BH₂⁶⁺ as an isosceles triangle with an apex of 120°, lowest π state: a lower bound from the local energy of a combination of Slater functions

An electron moves around these fixed nuclei, with positions (x, y, z) in bohr:
  1: charge 5 at (−0.02, 0, 0)
  2: charge 1 at (1.18, 2.08, 0)
  3: charge 1 at (1.18, −2.08, 0)
E is the lowest level that is odd in z. In atomic units, without the constant repulsion between the nuclei, H = −∇²/2 + V, where V is the sum over the nuclei of −(charge)/(distance from the nucleus). The lowest such state is χ = z times a positive function, as it has no nodes beyond those that its symmetry forces. Since ∇²χ = 0, ∇²(χf) = χΔf, where Δf = ∇²f + 2∇χ·∇f/χ.
A variational calculation with many Gaussians gives E ≈ −3.9268 (computed). The task is to prove a lower bound without a basis set.

Terms that are alike share a coefficient, and are written as sums:
  Σ is over all the nuclei
  Σ_A is over nucleus 1
  Σ_K is over the pairs (1, 2) and (1, 3), 2.4 apart
  Σ_L is over the pair (2, 3), 4.2 apart
  Σ_T is over the triple (1, 2, 3)
Inside a sum, a, b and d are the electron's distances from the first, second and third nucleus. So |∇a| = 1 and Δa = 4/a, and c = ∇a·∇b is the cosine of the angle between the directions to the two nuclei. Also r² = x² + y² + z².

For a positive function P, which may have cusps but no kink across a surface, the local energy of φ = χP is
  W = Hφ/φ = V − ΔP/(2P).
For any state ψ of this symmetry, integration by parts gives ⟨ψ|H − W|ψ⟩ = ∫|∇ψ − ψ∇φ/φ|²/2 ≥ 0, so E ≥ inf W (Barta's inequality). If P is a linear combination of fixed functions, W ≥ a given bound is one linear constraint on the coefficients for each point, so the best bound comes from linear programs, and needs no integrals. Only a few constraints are active. Adding a multiple of f to P changes W at the rate ((V − W)f − Δf/2)/P. The sum of these rates, weighted by the active constraints' Lagrange multipliers, is the rate at which the best bound starts to change, so it gives the coefficient's sign. The exception is an f that outgrows P far away, as a negative coefficient would then make P negative. Limits are for ε → 0⁺. Where W diverges, the constraint is that its leading coefficient is not negative, and the rates are those of that coefficient. The rates use the printed coefficients. Multipliers and optimized values are only computed. The multipliers add up to 1, apart from those where W diverges, and negligible ones are left out. “Proved” means that P > 0 and W ≥ the bound were verified for all configurations by interval arithmetic on boxes, with 1/r as a coordinate far away, and with each pole bounded through its coefficient. Proved bounds are rounded down, and the gaps and their percentages come from the bounds and E as printed.

Far away, W tends to −k²/2 if P falls off as exp(−kr), so the bound can only approach E if k ≤ √(−2E) ≈ 2.80. Start with equal orbitals on all the nuclei, P = Σ(exp(−2.7a)). At a nucleus, W has a pole with coefficient 5.4/P minus the charge. For one nucleus of each kind:
  nucleus 1: P ≈ 1.003, coefficient 0.384
  nucleus 2: P ≈ 1.002, coefficient 4.389
No pole is negative, and E ≥ −4.71 is proved, which leaves a gap of 0.78 to the computed E. W is lowest at (0.6, 0.8, 0), 1.0 from nucleus 1, which is constraint (1).

Each new term comes from a scan of simple ones, with exponents and constants sized from the variational calculation. Every candidate in turn is added, with all the coefficients roughly optimized, and is set aside if that fails or makes them very large. One of the rest is picked by how close its bound comes to the computed E, with a penalty for a long formula. The other candidates shown are sampled afterwards, favouring those that gain, but leaving out any that beat it or nearly tie. Pairs of the candidates shown are tried too, though some may be skipped. A pair is kept only if it looks clearly better than those tried that include the term picked and have no tiny coefficient. The search also tries dropping a term that it added earlier. These tries are reported only when they are adopted.

Round 1. About 70 candidates are tried for a term βf, including these:
  f = Σ_K((a − b)² exp(−1.35a − 1.35b)), Δf = Σ_K((8(a − b)/a − 5.4(a − b)²/a − 8(a − b)/b − 5.4(a − b)²/b + 4(1 − c) + 3.645(1 + c)(a − b)²) exp(−1.35a − 1.35b)).
  f = Σ_K((a² − b²) exp(−4a)), Δf = Σ_K((−32a + 16b²/a + 16a² − 16b² + 16bc) exp(−4a)).
  f = Σ_K(exp(−1.35a − 1.35b)), Δf = Σ_K((−5.4/a − 5.4/b + 3.645(1 + c)) exp(−1.35a − 1.35b)).
  f = Σ_L(exp(−2.7a − 1.35b) + exp(−1.35a − 2.7b)), Δf = Σ_L((−10.8/a − 5.4/b + 1.8225(5 + 4c)) exp(−2.7a − 1.35b) + (−5.4/a − 10.8/b + 1.8225(5 + 4c)) exp(−1.35a − 2.7b)).
  f = Σ_K((b − a) exp(−2.7b)), Δf = Σ_K((−4/a + 4/b − 10.8(b − a)/b + 5.4(c − 1) + 7.29(b − a)) exp(−2.7b)).
With all the coefficients optimized again:
  f | rate at (1) | best β | bound
  Σ_K((a − b)² exp(−1.35a − 1.35b)) | −1.2 | −0.14 | −4.58
  Σ_K((a² − b²) exp(−4a)) | 4.7 | 0.011 | −4.65
  Σ_K(exp(−1.35a − 1.35b)) | 1.4 | 1.1 | −4.24
  Σ_L(exp(−2.7a − 1.35b) + exp(−1.35a − 2.7b)) | 0.0096 | 46 | −4.58
  Σ_K((b − a) exp(−2.7b)) | 1.4 | 0.35 | −4.47
Keep Σ_K(exp(−1.35a − 1.35b)), so that P = Σ(exp(−2.7a)) + β Σ_K(exp(−1.35a − 1.35b)).
With β = 1, E ≥ −4.25 is proved, which leaves a gap of 0.32.
At the optimum, the active constraint is:
  (1) (0.71, 0, 0.02), 0.73 from nucleus 1: multiplier 1

Round 2. About 70 candidates are tried for a term γf, including these:
  f = Σ_L(exp(−2.7b)/(3 + a) + exp(−2.7a)/(3 + b)), Δf = Σ_L((−10.8/(a(3 + b)) + 7.29/(3 + b) − 4/(b(3 + b)²) + 5.4c/(3 + b)² + 2/(3 + b)³) exp(−2.7a) + (−10.8/(b(3 + a)) + 7.29/(3 + a) − 4/(a(3 + a)²) + 5.4c/(3 + a)² + 2/(3 + a)³) exp(−2.7b)).
  f = Σ_L((a + b) exp(−1.35a − 1.35b)), Δf = Σ_L((4/a − 5.4(a + b)/a + 4/b − 5.4(a + b)/b − 5.4(1 + c) + 3.645(1 + c)(a + b)) exp(−1.35a − 1.35b)). It outgrows P far away, so γ ≥ 0.
  f = Σ_K(exp(−0.54a − 2.16b)), Δf = Σ_K((−2.16/a − 8.64/b + 0.2916(17 + 8c)) exp(−0.54a − 2.16b)).
  f = Σ_L(b² exp(−2.7a) + a² exp(−2.7b)), Δf = Σ_L((10 − 10.8b²/a + 7.29b² − 10.8bc) exp(−2.7a) + (10 − 10.8a²/b + 7.29a² − 10.8ac) exp(−2.7b)). It outgrows P far away, so γ ≥ 0.
With all the coefficients optimized again:
  f | rate at (1) | best γ | bound
  Σ_L(exp(−2.7b)/(3 + a) + exp(−2.7a)/(3 + b)) | −0.026 | −6.4 | −4.10
  Σ_L((a + b) exp(−1.35a − 1.35b)) | −0.11 | no gain (meaning under about 1% of what is left to gain)
  Σ_K(exp(−0.54a − 2.16b)) | −0.16 | −1.5 | −4.07
  Σ_L(b² exp(−2.7a) + a² exp(−2.7b)) | −1.2 | no gain
Keep Σ_K(exp(−0.54a − 2.16b)), so that P = Σ(exp(−2.7a)) + β Σ_K(exp(−1.35a − 1.35b)) + γ Σ_K(exp(−0.54a − 2.16b)).
With γ = −1.5 and β = 1.36, E ≥ −4.076 is proved, which leaves a gap of 0.15.
At the optimum, the active constraints are:
  (1) (−0.2, 0, 1), 1.0 from nucleus 1: multiplier 0.868
  (2) (2.3, 0.4, 0), 2.0 from nucleus 2: multiplier 0.13
  (3) (2.8, 0, 0), 2.6 from nuclei 2 and 3: multiplier 0.002

Round 3. About 70 candidates are tried for a term δf, including these:
  f = exp(−2.7√(0.5 + r²)), Δf = (7.29r²/(0.5 + r²) + 2.7r²/((0.5 + r²)√(0.5 + r²)) − 13.5/√(0.5 + r²)) exp(−2.7√(0.5 + r²)).
  f = x exp(−2.7√(2 + r²))/(2 + r²), Δf = (−18.9x/((2 + r²)√(2 + r²)) − 14x/(2 + r²)² + 7.29r²x/(2 + r²)² + 13.5r²x/((2 + r²)²√(2 + r²)) + 8r²x/(2 + r²)³) exp(−2.7√(2 + r²)).
  f = Σ_K((b − a) exp(−2.7b)).
  f = Σ_L(b exp(−2.7a) + a exp(−2.7b)), Δf = Σ_L((4/b − 10.8b/a + 7.29b − 5.4c) exp(−2.7a) + (4/a − 10.8a/b + 7.29a − 5.4c) exp(−2.7b)). It outgrows P far away, so δ ≥ 0.
With all the coefficients optimized again:
  f | rates at (1), (2), (3) | weighted sum | best δ | bound
  exp(−2.7√(0.5 + r²)) | 0.29, 0.00093, 0.0022 | 0.25 | 0.17 | −4.040
  x exp(−2.7√(2 + r²))/(2 + r²) | −0.023, 0.023, 0.012 | −0.017 | no gain
  Σ_K((b − a) exp(−2.7b)) | −0.048, 1.3, 0.99 | 0.13 | 0.24 | −4.048
  Σ_L(b exp(−2.7a) + a exp(−2.7b)) | −0.18, −2.0, −1.6 | −0.42 | no gain
Keep exp(−2.7√(0.5 + r²)), so that P = Σ(exp(−2.7a)) + β Σ_K(exp(−1.35a − 1.35b)) + γ Σ_K(exp(−0.54a − 2.16b)) + δ exp(−2.7√(0.5 + r²)).
With δ = 0.17, γ = −1.3 and β = 1.29, E ≥ −4.041 is proved, which leaves a gap of 0.11.
At the optimum, the active constraints are:
  (1) (0.02, 0, 0.96), 0.96 from nucleus 1: multiplier 0.41
  (2) (2.7, 0, 0), 2.6 from nuclei 2 and 3: multiplier 0.33
  (3) (0.2, 0, 0.4), 0.46 from nucleus 1: multiplier 0.26

Round 4. So far k = 2.7. Try other values in P = Σ(exp(−ka)) + β Σ_K(exp(−0.5ka − 0.5kb)) + γ Σ_K(exp(−0.2ka − 0.8kb)) + δ exp(−k√(0.5 + r²)), optimizing the coefficients for each:
  k = 2: −4.366
  k = 2.2: −4.292
  k = 2.4: −4.192
  k = 2.6: −4.071
  k = 2.7: −4.040
  k = 2.8: −4.145
So k stays at 2.7.

Round 5. About 70 candidates are tried for a term ηf, including these:
  f = z² exp(−2.7√(0.5 + r²))/(0.5 + r²), Δf = (6/(0.5 + r²) − 24.3z²/((0.5 + r²)√(0.5 + r²)) − 18z²/(0.5 + r²)² + 7.29r²z²/(0.5 + r²)² + 13.5r²z²/((0.5 + r²)²√(0.5 + r²)) + 8r²z²/(0.5 + r²)³) exp(−2.7√(0.5 + r²)).
  f = Σ_K((b − a) exp(−2.7b)).
  f = Σ_L((a + b)² exp(−1.35a − 1.35b)), Δf = Σ_L((8(a + b)/a − 5.4(a + b)²/a + 8(a + b)/b − 5.4(a + b)²/b + 4(1 + c) − 10.8(1 + c)(a + b) + 3.645(1 + c)(a + b)²) exp(−1.35a − 1.35b)). It outgrows P far away, so η ≥ 0.
  f = y² exp(−4√(0.5 + r²)), Δf = (2 + 16r²y²/(0.5 + r²) + 4r²y²/((0.5 + r²)√(0.5 + r²)) − 36y²/√(0.5 + r²)) exp(−4√(0.5 + r²)).
  f = Σ_A(exp(−4a)), Δf = Σ_A((16 − 16/a) exp(−4a)).
With all the coefficients optimized again:
  f | rates at (1), (2), (3) | weighted sum | best η | bound
  z² exp(−2.7√(0.5 + r²))/(0.5 + r²) | 0.90, −0.087, −0.27 | 0.27 | 0.011 | −4.038
  Σ_K((b − a) exp(−2.7b)) | −0.050, 0.87, −0.11 | 0.24 | 0.24 | −3.991
  Σ_L((a + b)² exp(−1.35a − 1.35b)) | −0.27, 25, −0.72 | 8.0 | 0.018 | −4.022
  y² exp(−4√(0.5 + r²)) | −0.085, −0.0060, −0.098 | −0.062 | −0.24 | −4.026
  Σ_A(exp(−4a)) | −0.35, −0.029, 0.79 | 0.052 | 4.5 | −4.001
Keep Σ_K((b − a) exp(−2.7b)), so that P = Σ(exp(−2.7a)) + β Σ_K(exp(−1.35a − 1.35b)) + γ Σ_K(exp(−0.54a − 2.16b)) + δ exp(−2.7√(0.5 + r²)) + η Σ_K((b − a) exp(−2.7b)).
With η = 0.24, δ = 0.27, γ = −1.59 and β = 1.014, E ≥ −3.992 is proved, which leaves a gap of 0.065.

Round 6. About 70 candidates are tried for a term ζf, including these:
  f = Σ_A(a² exp(−2.7a)), Δf = Σ_A((10 − 21.6a + 7.29a²) exp(−2.7a)). It outgrows P far away, so ζ ≥ 0.
  f = Σ_L(b exp(−2.7a) + a exp(−2.7b)). It outgrows P far away, so ζ ≥ 0.
  f = Σ_A(exp(−4a)).
  f = Σ_T((a + b + d) exp(−0.9a − 0.9b − 0.9d)). It outgrows P far away, so ζ ≥ 0.
With all the coefficients optimized again:
  f | best ζ | bound
  Σ_A(a² exp(−2.7a)) | 0.020 | −3.974
  Σ_L(b exp(−2.7a) + a exp(−2.7b)) | no gain
  Σ_A(exp(−4a)) | 0.80 | −3.975
  Σ_T((a + b + d) exp(−0.9a − 0.9b − 0.9d)) | 0.097 | −3.971
Keep Σ_T((a + b + d) exp(−0.9a − 0.9b − 0.9d)), so that P = Σ(exp(−2.7a)) + β Σ_K(exp(−1.35a − 1.35b)) + γ Σ_K(exp(−0.54a − 2.16b)) + δ exp(−2.7√(0.5 + r²)) + η Σ_K((b − a) exp(−2.7b)) + ζ Σ_T((a + b + d) exp(−0.9a − 0.9b − 0.9d)).
With ζ = 0.1, η = 0.25, δ = 0.28, γ = −1.42 and β = 0.701, E ≥ −3.972 is proved, which leaves a gap of 0.045.

In all, P = Σ(exp(−2.7a)) + 0.701 Σ_K(exp(−1.35a − 1.35b)) − 1.42 Σ_K(exp(−0.54a − 2.16b)) + 0.28 exp(−2.7√(0.5 + r²)) + 0.25 Σ_K((b − a) exp(−2.7b)) + 0.1 Σ_T((a + b + d) exp(−0.9a − 0.9b − 0.9d))
gives E ≥ −3.972. The gap is 1.2% of the binding energy, −E.